Completing the square for a Coulomb-plus-linear potential in two dimensions

(a) A particle in two dimensions has H = −∇² + V with V = 2r − 6/r (ħ²/2m = 1). E₀ is its lowest energy with angular momentum ℓ = 3. Bound E₀ from below by factorizing H, and from above by a trial state.
(b) As in (a), with V = 2r − 10/r.
(c) As in (a), with V = 2r − 16/r.

Bounds are rounded outwards (lower ones down, upper ones up). Gaps, and the percentages by which bounds miss, come from the rounded numbers as printed.

(a) Writing ψ = r³e^(3iθ)f(r) makes f a radial function in 8 dimensions, with ∇²f = f″ + 7f′/r and weight r⁷.

For real W(r), integrating ‖f′ + Wf‖² by parts gives H = A†A + U, with A = d/dr + W and U = V + div W − W², where div W = W′ + 7W/r (it is enough to treat f that vanish near r = 0). As A†A ≥ 0, E₀ ≥ inf U, and a number lies under U if the difference can be written with no negative term.

With W = a, U = 2r − a² + (7a − 6)/r, and inf U is largest near a = 1.86. For W = 2,
  div W = 14/r and W² = 4
  U = 2r − 4 + 8/r
  r(U − 4) = 2r² − 8r + 8 = 2(r − 2)² ≥ 0
so E₀ ≥ 4.

Upper bound. The mean energy of any trial state is at least E₀. Take f = φ = r^(3/2) e^(−11r/4), so that f′/φ = 3/(2r) − 11/4. Averaging over the normalized φ², ⟨rⁿ⁺¹⟩/⟨rⁿ⟩ = 2(n + 11)/11, so ⟨1/r²⟩ = 121/360, ⟨1/r⟩ = 11/20 and ⟨r⟩ = 2. Then
  kinetic = ⟨121/16 − 33/(4r) + 9/(4r²)⟩ = 121/16 − 363/80 + 121/160 = 121/32
  potential = ⟨2r − 6/r⟩ = 4 − 33/10 = 7/10
and E₀ ≤ 121/32 + 7/10 = 717/160 < 4.482.

So 4.000 ≤ E₀ ≤ 4.482, a gap of 13% of the kinetic energy (3.66). Numerically (uncertified) E₀ ≈ 4.4688. On the same scale the lower bound misses it by 13%, and the upper by 0.36%. In the numerical state, ⟨A†A⟩ makes up 16% of E₀ − 4 and ⟨U − 4⟩ the other 84%.

(b) With W = a, U = 2r − a² + (7a − 10)/r, and inf U is largest near a = 2.17. For W = 9/4,
  div W = 63/(4r) and W² = 81/16
  U = 2r − 81/16 + 23/(4r)
  r(U − 27/16) = 2r² − 27r/4 + 23/4 = 2(r − 27/16)² + 7/128 ≥ 0
so E₀ ≥ 27/16 > 1.687.

Upper bound. Take f = φ = r^(2/3) e^(−8r/3), so that f′/φ = 2/(3r) − 8/3. Averaging over the normalized φ², ⟨rⁿ⁺¹⟩/⟨rⁿ⟩ = (3n + 28)/16, so ⟨1/r²⟩ = 128/275, ⟨1/r⟩ = 16/25 and ⟨r⟩ = 7/4. Then
  kinetic = ⟨64/9 − 32/(9r) + 4/(9r²)⟩ = 64/9 − 512/225 + 512/2475 = 832/165
  potential = ⟨2r − 10/r⟩ = 7/2 − 32/5 = −29/10
and E₀ ≤ 832/165 − 29/10 = 707/330 < 2.143.

So 1.687 ≤ E₀ ≤ 2.143, a gap of 9.3% of the kinetic energy (4.91). Numerically (uncertified) E₀ ≈ 2.1307. On the same scale the lower bound misses it by 9.0%, and the upper by 0.25%. In the numerical state, ⟨A†A⟩ makes up 10% of E₀ − 27/16 and ⟨U − 27/16⟩ the other 90%.

(c) With W = a, U = 2r − a² + (7a − 16)/r, and inf U is largest near a = 2.75. For W = 8/3,
  div W = 56/(3r) and W² = 64/9
  U = 2r − 64/9 + 8/(3r)
  r(U + 5/2) = 2r² − 83r/18 + 8/3 = 2(r − 83/72)² + 23/2592 ≥ 0
so E₀ ≥ −5/2 = −2.5.

Upper bound. Take f = φ = √r·e^(−16r/5), so that f′/φ = 1/(2r) − 16/5. Averaging over the normalized φ², ⟨rⁿ⁺¹⟩/⟨rⁿ⟩ = 5(n + 9)/32, so ⟨1/r²⟩ = 128/175, ⟨1/r⟩ = 4/5 and ⟨r⟩ = 45/32. Then
  kinetic = ⟨256/25 − 16/(5r) + 1/(4r²)⟩ = 256/25 − 64/25 + 32/175 = 1376/175
  potential = ⟨2r − 16/r⟩ = 45/16 − 64/5 = −799/80
and E₀ ≤ 1376/175 − 799/80 = −5949/2800 < −2.1246.

So −2.5000 ≤ E₀ ≤ −2.1246, a gap of 4.8% of the kinetic energy (7.78). Numerically (uncertified) E₀ ≈ −2.12980. On the same scale the lower bound misses it by 4.8%, and the upper by 0.067%. In the numerical state, ⟨A†A⟩ makes up 10% of E₀ + 5/2 and ⟨U + 5/2⟩ the other 90%.